Weighted cluster bounds for the extended Hubbard model on the cross-linked ladder at n = 1

Spin-½ electrons move on an infinite one-dimensional lattice with sites A and B in each cell. Each cell's bonds, with the far end's cell offset in brackets, are of three types:
  α (legs): A–A(1), B–B(1), with t = 1, V = 1.5
  β (rungs): A–B, with t = 0.7, V = 1.05
  γ (diagonals): A–B(1), B–A(1), with t = 0.25, V = 0.38
Each site has five bonds.

  H = Σ_bonds [−t T_ij + V q_i q_j] + Σ_sites (U/2) q_i²,

with T_ij = Σ_σ (c†_iσ c_jσ + h.c.) and q_i = n_i − 1. Here U = 16. There is n = 1 electron per site, and e is the ground-state energy per site. How well do clusters of 2 to 8 sites bound e from below?

Bounds are rounded outwards (lower ones down, upper ones up), and levels are rounded down unless marked “about”. Unless stated otherwise, gaps and percentages come from the printed numbers.

Single bonds. Sharing each site's terms equally among its bonds writes H as a sum of two-site operators h.
  α, 2 per cell: h = −T_12 + 1.5 q_1 q_2 + 1.6(q_1² + q_2²). With N = 0 to 4 electrons the lowest levels are 4.7, 0.6, 0.85 − 0.05√1889 ≥ −1.3232, 0.6 and 4.7.
  β, 1 per cell: h = −0.7 T_12 + 1.05 q_1 q_2 + 1.6(q_1² + q_2²). The levels are 4.25, 0.9, −0.6902, 0.9 and 4.25.
  γ, 2 per cell: h = −0.25 T_12 + 0.38 q_1 q_2 + 1.6(q_1² + q_2²). The levels are 3.58, 1.35, −0.0861, 1.35 and 3.58.
The minima add, so e ≥ [2 × (−1.3232) − 0.6902 + 2 × (−0.0861)]/2 = −1.7544.

Upper bounds come from trial states. Uncorrelated sites, filled at random so as to minimize just the on-site terms, have energy 0. A Hartree–Fock state in a doubled cell (local spins up to 0.49, hardly any net spin) gives e ≤ −0.1687. Matrix-product states of bond dimension 16, 40 and 100 give e ≤ −0.2053, −0.2121 and −0.2130. A gap is the distance from a lower bound to −0.2130, relative to the energy 0.2130 gained over the uncorrelated sites.

Anderson's clusters. Averaging a ground state over the lattice's symmetries keeps its energy and gives equivalent terms equal means. All sites are equivalent. So if a cluster operator h has the same total coefficient, for each type of term, as one cell of H − μ Σ q_i, then 2e = ⟨h⟩, which is at least the lowest level λ of h over all sectors of particle number and Sᶻ. Each bound has its own best μ, and a cluster's means refer to a mixture of the lowest states of h with the right density. The table gives the lower bound on e when each total is shared equally, and when the shares are optimized. Sites are named by position, so B1 is site B of cell 1.
row | sites | shape | bonds | largest sector | equal weights | optimized | gap | seconds
(a) | A0 B0 A1 | triangle | 1α 1β 1γ | 9 | −0.8912 | −0.6064 | 185% | <0.1
(b) | A0 B0 A1 B1 | complete graph | 2α 2β 2γ | 36 | −0.5819 | −0.5819 | 173% | <0.1
(c) | A0 B0 A1 B1 A2 | five triangles | 3α 2β 3γ | 100 | −0.4122 | −0.2658 | 25% | 0.5
(d) | A0 B0 A1 B1 A2 B2 | eight triangles | 4α 3β 4γ | 400 | −0.3444 | −0.2550 | 20% | 0.3
(e) | A0 B0 A1 B1 A2 B2 A3 | nine triangles | 5α 3β 5γ | 1225 | −0.3242 | −0.2365 | 11% | 6
(f) | A0 B0 A1 B1 A2 B2 A3 B3 | twelve triangles | 6α 4β 6γ | 4900 | −0.3099 | −0.2304 | 8.2% | 5
Optimized, (c) with 5 sites beats every equal-weight row.

Number the sites as listed, from 1. Row (a) has bonds α 13, β 12, γ 23. Its optimized weights, at μ = 4.44, round to
  h = −2 T_13 − 0.7 T_12 − 0.5 T_23 + 10.09 q_1² − 0.01 q_2² + 5.92 q_3² + 3 q_1 q_3 + 1.05 q_1 q_2 + 0.76 q_2 q_3 − 4.38 q_1 − 0.02 q_2 − 4.48 q_3.
With 0, 1, 2, … electrons the lowest levels are about 29.69, 10.35, −1.217, −1.212, −1.214, 1.39, 11.93. The proved minimum gives e ≥ −1.2171/2 ≥ −0.6086. A separate certificate, not shown, has less rounded coefficients, and its own minimum over all particle numbers gives −0.6064.

Row (c) has bonds α 13 24 35, β 12 34, γ 14 23 45. Its optimized weights, at μ = 0.13, round to
  h = −1.01 T_13 − 0.03 T_24 − 0.96 T_35 − 0.06 T_12 − 0.64 T_34 − 0.15 T_14 − 0.23 T_23 − 0.12 T_45 + 1.16 q_1² + 0.02 q_2² + 13.84 q_3² + 0.2 q_4² + 0.78 q_5² + 1.44 q_1 q_3 − 0.05 q_2 q_4 + 1.61 q_3 q_5 + 0.2 q_1 q_2 + 0.85 q_3 q_4 − 1.08 q_1 q_4 + 2.67 q_2 q_3 − 0.83 q_4 q_5 − 0.12 q_1 − 0.1 q_3 + 0.02 q_4 − 0.06 q_5.
The levels are about 21.07, 0.43, −0.521, −0.529, −0.532, −0.532, −0.532, −0.512, −0.531, 0.12, 20.55. The proved minimum gives e ≥ −0.5319/2 ≥ −0.2660. A separate certificate with less rounded coefficients gives −0.2658.

Row (d) has bonds α 13 24 35 46, β 12 34 56, γ 14 23 36 45. Its optimized weights, at μ = 0, round to
  h = −2(T_13 + T_24 + T_35 + T_46)/4 − 0.06(T_12 + T_56)/2 − 0.64 T_34 − 0.5(T_14 + T_23 + T_36 + T_45)/4 + 1.55(q_1² + q_2² + q_5² + q_6²)/4 + 14.45(q_3² + q_4²)/2 + 3(q_1 q_3 + q_2 q_4 + q_3 q_5 + q_4 q_6)/4 + 0.4(q_1 q_2 + q_5 q_6)/2 + 0.65 q_3 q_4 + 0.76(q_1 q_4 + q_2 q_3 + q_3 q_6 + q_4 q_5)/4 − 0.03(q_1 + q_2 + q_5 + q_6)/4 + 0.03(q_3 + q_4)/2.
The levels are about 20.81, 10.34, 1.71, 0.89, 0.25, −0.19, −0.510, −0.21, 0.22, 0.94, 1.68, 10.37, 20.81. The proved minimum gives e ≥ −0.5100/2 = −0.2550.

Row (f) has bonds α 13 24 35 46 57 68, β 12 34 56 78, γ 14 23 36 45 58 67. In its certificate, at μ = 0.02, h is the sum over rows of the coefficient times the average of the operators.
operators | equal share | mean at equal shares (uncertified) | optimized coefficient, rounded
T_ij on α bonds, total −2:
  T_13, T_24, T_57, T_68 | 2/3 | 0.64 | −1
  T_35, T_46 | 1/3 | 0.36 | −1
T_ij on β bonds, total −0.7:
  T_12, T_78 | 1/2 | 0.12 | −0.03
  T_34, T_56 | 1/2 | 0.11 | −0.67
T_ij on γ bonds, total −0.5:
  T_14, T_23, T_58, T_67 | 2/3 | 0.02 | −0.25
  T_36, T_45 | 1/3 | 0.03 | −0.25
q_i², total 16:
  q_1², q_2², q_7², q_8² | 1/2 | 0.03 | 0.24
  q_3², q_4², q_5², q_6² | 1/2 | 0.05 | 15.76
q_i q_j on α bonds, total 3:
  q_1 q_3, q_2 q_4, q_5 q_7, q_6 q_8 | 2/3 | −0.03 | 1.44
  q_3 q_5, q_4 q_6 | 1/3 | −0.02 | 1.56
q_i q_j on β bonds, total 1.05:
  q_1 q_2, q_7 q_8 | 1/2 | −0.003 | −0.21
  q_3 q_4, q_5 q_6 | 1/2 | −0.002 | 1.26
q_i q_j on γ bonds, total 0.76:
  q_1 q_4, q_2 q_3, q_5 q_8, q_6 q_7 | 2/3 | −0.0003 | −0.24
  q_3 q_6, q_4 q_5 | 1/3 | −0.0004 | 1
q_i, total −0.04:
  q_1, q_2, q_7, q_8 | 1/2 | 0.00002 | −0.09
  q_3, q_4, q_5, q_6 | 1/2 | −0.00002 | 0.05
The levels are about 20.85, 13.74, 7.70, 3.34, −0.27, −0.28, −0.36, −0.38, −0.461, −0.41, −0.443, −0.40, −0.442, 3.20, 7.87, 13.89, 20.77. The proved minimum gives e ≥ −0.4609/2 ≥ −0.2305. A separate certificate with less rounded coefficients gives −0.2304. Equal weights let ⟨T_13⟩ exceed ⟨T_35⟩ by 0.28, and the optimum brings both to about 0.41.

Reweighting (f) gains 0.0795, or 82% of its gap at equal weights. By the unrounded bounds of separate runs, reweighting only q_i² gives 15% of that gain, only T_ij gives 10%, only q_i q_j gives 5% and only q_i gives under 1%. Reweighting all but q_i² gives 15%, all but T_ij gives 67%, all but q_i q_j gives 98% and all but q_i gives over 99%.

The gap 0.0174 of (f) splits among the terms of H by the difference of their uncertified means:
term | coefficient per site | mean in the bound | in the best trial state | part of the gap
T_ij on α bonds | −1 | 0.40539 | 0.35265 | 0.05274
T_ij on β bonds | −0.35 | 0.13823 | 0.17185 | −0.01177
T_ij on γ bonds | −0.25 | 0.01596 | 0.00863 | 0.00183
q_i² | 8 | 0.03120 | 0.02766 | −0.02832
q_i q_j on α bonds | 1.5 | −0.01370 | −0.01161 | 0.00314
q_i q_j on β bonds | 0.525 | −0.00296 | −0.00377 | −0.00043
q_i q_j on γ bonds | 0.38 | −0.00024 | −0.00016 | 0.00003
These approximate parts add up to 0.01722.

Result: −0.2304 ≤ e ≤ −0.2130, a gap of 8.2%. The lower bound comes from the separate certificate for row (f). The best mean-field energy found, −0.1687, is too high by 0.0443 to 0.0617.